Order of two Bloch levels at Γ in a simple cubic lattice with space group Pa3̄

A particle in the infinite continuum has H = −∇² + V, with

V = 0.4 C₁ + 0.4 C₂
C₁ = cos(2x + y) − cos(2x − y) + cyclic
C₂ = cos 3x cos y cos z + cyclic

Lengths are in units of a/2π and energies of (2πħ/a)²/2m, for a cube of side a. Reciprocal vectors G = (h, j, l) have integer entries, and |G|² = h² + j² + l².

At Bloch vector k = (0, 0, 0), sector A is odd under (x, y, z) → (−x + π, y + π, z), (−x, y + π, −z + π) and (−x + π, −y, z + π). Sector B is odd under (−x + π, y + π, z), (x, −y + π, z + π) and (x + π, −y + π, −z). Bound their lowest levels, E_A and E_B, and Δ = E_B − E_A. “+ cyclic” adds the two images, under x → y → z → x, of all the terms before it in its sum.

Bounds are rounded outwards (lower ones down, upper ones up). Percentages, and bounds on Δ for this V, come from the printed numbers.

Term by term V ≥ −(0.4×6 + 0.4×3) = −3.6, and subdividing the cell proves V ≥ v = −2.26.

Sector A has symmetrized waves of kinetic energy 1, 2, 3, …, of which 22 are needed.

function | kinetic energy t | mean square
f₁ = sin y | 1 | 1/2
f₂ = cos y sin z | 2 | 1/4
f₃ = sin x cos y cos z | 3 | 1/8
f₄ = sin 2x | 4 | 1/2
f₅ = cos x sin 2z | 5 | 1/4
f₆ = sin y cos 2z | 5 | 1/4
f₇ = cos x sin 2y cos z | 6 | 1/8
f₈ = sin x sin y sin 2z | 6 | 1/8
f₉ = sin 2x cos 2y | 8 | 1/4
f₁₀ = sin 2x sin 2y sin z | 9 | 1/8
f₁₁ = sin 3y | 9 | 1/2
f₁₂ = cos 3y sin z | 10 | 1/4
f₁₃ = sin x cos y cos 3z | 11 | 1/8
f₁₄ = cos 3x sin 2z | 13 | 1/4
f₁₅ = sin 3y cos 2z | 13 | 1/4
f₁₆ = cos 3x sin 2y cos z | 14 | 1/8
f₁₇ = cos x sin 2y cos 3z | 14 | 1/8
f₁₈ = cos 3x cos 2y sin 2z | 17 | 1/8
f₁₉ = cos x sin 4z | 17 | 1/4
f₂₀ = cos x sin 4y cos z | 18 | 1/8
f₂₁ = cos x cos 4y sin 2z | 21 | 1/8
f₂₂ = cos x cos 2y sin 4z | 21 | 1/8

C₁f₁ = −f₂ − f₄ − 2 f₈ + f₉ + f₁₂
C₂f₁ = −(1/2) f₇ + (1/2) f₁₆ + (1/2) f₁₇ + (1/2) f₂₀
Vf₁ = −0.4 f₂ − 0.4 f₄ − 0.2 f₇ − 0.8 f₈ + 0.4 f₉ + 0.4 f₁₂ + 0.2 f₁₆ + 0.2 f₁₇ + 0.2 f₂₀
C₁f₂ = −(1/2) f₁ − f₃ + (1/2) f₆ − f₁₀ − (1/2) f₁₁ + f₁₃ + (1/2) f₁₅
C₂f₂ = −(1/4) f₅ + (1/4) f₁₄ + (1/4) f₁₈ + (1/4) f₁₉ + (1/4) f₂₁ + (1/4) f₂₂
Vf₂ = −0.2 f₁ − 0.4 f₃ − 0.1 f₅ + 0.2 f₆ − 0.4 f₁₀ − 0.2 f₁₁ + 0.4 f₁₃ + 0.1 f₁₄ + 0.2 f₁₅ + 0.1 f₁₈ + 0.1 f₁₉ + 0.1 f₂₁ + 0.1 f₂₂

So f₁ has energy θ = 1, and squared couplings (after normalization) w₂ = 0.4²/2 = 0.08, w₄ = 0.4² = 0.16, w₇ = 0.2²/4 = 0.01, w₈ = 0.8²/4 = 0.16, w₉ = 0.4²/2 = 0.08, w₁₂ = 0.4²/2 = 0.08, w₁₆ = 0.2²/4 = 0.01, w₁₇ = 0.2²/4 = 0.01 and w₂₀ = 0.2²/4 = 0.01. Orthogonal to f₁ and f₂, H ≥ t + v ≥ 3 − 2.26 = 0.74. So E = 0.63 is a lower bound if the Schur complement of H − E on f₁ and f₂ is nonnegative. Each other function lowers that by at most the product of its couplings over t + v − E, which leaves 1/2 × [[a, b], [b, c]], with
a = 0.37 − 0.16/1.11 − 0.17/3.11 − 0.08/5.11 − 0.08/7.11 − 0.02/11.11 − 0.01/15.11 ≥ 0.141
c = 0.685 − 0.04/0.11 − 0.025/2.11 − 0.08/6.11 − 0.04/8.11 − 0.025/10.11 − 0.0075/14.11 − 0.005/18.11 ≥ 0.288
b = −0.2
As a > 0 and ac ≥ b², E_A ≥ 0.63. From above, f₁ + u f₂ has energy (1 − 0.4 u + u²)/(1 + 0.5 u²), and u = 0.37 gives E_A ≤ 0.93.

Sector B starts at t = 1, 2, 2, …, of which 22 are needed.

function | t | mean square
g₁ = cos y | 1 | 1/2
g₂ = sin y sin z | 2 | 1/4
g₃ = sin x sin y cos z | 3 | 1/8
g₄ = sin 2x sin z | 5 | 1/4
g₅ = cos y cos 2z | 5 | 1/4
g₆ = cos x cos 2y cos z | 6 | 1/8
g₇ = sin x cos y sin 2z | 6 | 1/8
g₈ = sin 2x sin 2y | 8 | 1/4
g₉ = sin 2x cos 2y sin z | 9 | 1/8
g₁₀ = cos x sin 2y sin 2z | 9 | 1/8
g₁₁ = cos 3y | 9 | 1/2
g₁₂ = cos 3x cos z | 10 | 1/4
g₁₃ = cos x cos 3z | 10 | 1/4
g₁₄ = sin 3y sin z | 10 | 1/4
g₁₅ = sin x sin y cos 3z | 11 | 1/8
g₁₆ = cos 3y cos 2z | 13 | 1/4
g₁₇ = cos 3x cos 2y cos z | 14 | 1/8
g₁₈ = cos x cos 2y cos 3z | 14 | 1/8
g₁₉ = cos 3x sin 2y sin 2z | 17 | 1/8
g₂₀ = cos x cos 4y cos z | 18 | 1/8
g₂₁ = cos x sin 4y sin 2z | 21 | 1/8
g₂₂ = cos x sin 2y sin 4z | 21 | 1/8

C₁g₁ = −g₂ − 2 g₇ − g₈ − g₁₄
C₂g₁ = (1/2) g₆ + (1/2) g₁₂ + (1/2) g₁₃ + (1/2) g₁₇ + (1/2) g₁₈ + (1/2) g₂₀
Vg₁ = −0.4 g₂ + 0.2 g₆ − 0.8 g₇ − 0.4 g₈ + 0.2 g₁₂ + 0.2 g₁₃ − 0.4 g₁₄ + 0.2 g₁₇ + 0.2 g₁₈ + 0.2 g₂₀
C₁g₂ = −(1/2) g₁ − g₃ − g₄ + (1/2) g₅ + g₉ + (1/2) g₁₁ + g₁₅ − (1/2) g₁₆
C₂g₂ = −(1/2) g₁₀ + (1/4) g₁₉ + (1/4) g₂₁ + (1/4) g₂₂
Vg₂ = −0.2 g₁ − 0.4 g₃ − 0.4 g₄ + 0.2 g₅ + 0.4 g₉ − 0.2 g₁₀ + 0.2 g₁₁ + 0.4 g₁₅ − 0.2 g₁₆ + 0.1 g₁₉ + 0.1 g₂₁ + 0.1 g₂₂

Here θ = 1, and w₂ = 0.4²/2 = 0.08, w₆ = 0.2²/4 = 0.01, w₇ = 0.8²/4 = 0.16, w₈ = 0.4²/2 = 0.08, w₁₂ = 0.2²/2 = 0.02, w₁₃ = 0.2²/2 = 0.02, w₁₄ = 0.4²/2 = 0.08, w₁₇ = 0.2²/4 = 0.01, w₁₈ = 0.2²/4 = 0.01 and w₂₀ = 0.2²/4 = 0.01. Keeping g₁ and g₂, with E = −0.27 below 2 − 2.26:
a = 1.27 − 0.17/4.01 − 0.08/6.01 − 0.12/8.01 − 0.02/12.01 − 0.01/16.01 ≥ 1.197
c = 1.135 − 0.04/1.01 − 0.1/3.01 − 0.09/7.01 − 0.04/9.01 − 0.02/11.01 − 0.0025/15.01 − 0.005/19.01 ≥ 1.042
b = −0.2
As a > 0 and ac ≥ b², E_B ≥ −0.27. From above, g₁ + u g₂ has energy (1 − 0.4 u + u²)/(1 + 0.5 u²), and u = 0.37 gives E_B ≤ 0.93.

So far −1.2 ≤ Δ ≤ 0.3, which leaves the order open. Now let P project on a sector's n functions of least kinetic energy, listed above or not. Ritz's upper bound ignores the rest. Schur's lower bound keeps the couplings to them, but lowers V to −2.26 among them. Aronszajn's lowers W = V + 2.26 ≥ 0 to WP(PWP)⁻¹PW, and also bounds the second level, which Temple's inequality needs.

sector | n | Ritz (upper) | Schur | Aronszajn | Temple | (upper − best lower)/splitting | time
A | 1 | 1.00 | −0.33 | −0.29 | no bound | 3077% | 4 ms
A | 3 | 0.93 | 0.68 | 0.71 | 0.35 | 525% | 4 ms
A | 7 | 0.873 | 0.781 | 0.787 | 0.510 | 205% | 5 ms
A | 16 | 0.827 | 0.809 | 0.810 | 0.704 | 41% | 7 ms
A | 38 | 0.81423 | 0.81338 | 0.81339 | 0.80263 | 2.0% | 13 ms
A | 86 | 0.8134867 | 0.8134814 | 0.8134815 | 0.8133465 | 0.012% | 32 ms
A | 193 | 0.81348181 | 0.81348179 | 0.81348179 | 0.81348112 | 4.8×10⁻⁵% | 0.1 s
B | 1 | 1.00 | −0.33 | −0.29 | no bound | 3077% | 4 ms
B | 3 | 0.93 | 0.59 | 0.66 | no bound | 644% | 4 ms
B | 7 | 0.920 | 0.820 | 0.827 | 0.430 | 222% | 5 ms
B | 19 | 0.8590 | 0.8546 | 0.8547 | 0.8092 | 10% | 8 ms
B | 43 | 0.85561 | 0.85538 | 0.85538 | 0.85130 | 0.55% | 15 ms
B | 100 | 0.8554072 | 0.8554048 | 0.8554048 | 0.8553218 | 0.0057% | 39 ms
B | 224 | 0.85540497 | 0.85540496 | 0.85540496 | 0.85540473 | 2.4×10⁻⁵% | 0.2 s

Hence 0.04192315 ≤ Δ ≤ 0.04192318, and A is lower. Among all the levels at this k (uncertified), E_A is shared by bands 2 to 4 and E_B is shared by bands 5 to 7.

First-order perturbation theory gives Δ = 0, missing the splitting. Second order gives 1 − 0.08/1 − 0.16/3 − 0.17/5 − 0.08/7 − 0.08/9 − 0.02/13 − 0.01/17 ≈ 0.8102 for A, which is provably too low, by about 7.8% of |Δ|. For B it gives 1 − 0.08/1 − 0.17/5 − 0.08/7 − 0.12/9 − 0.02/13 − 0.01/17 ≈ 0.8591, which is provably too high, by about 8.8% of |Δ|.

With λV in place of V, the two unrounded second-order sums predict Δ ≈ 0.04889 λ².

λ | predicted | certified Δ
−1 | 0.0489 | [0.0419, 0.0420]
0.25 | 0.00306 | [0.00302, 0.00303]
0.5 | 0.0122 | [0.0117, 0.0118]
1 | 0.0489 | [0.0419, 0.0420]
2 | 0.196 | [0.0992, 0.0993]
4 | 0.782 | [0.0720, 0.0721]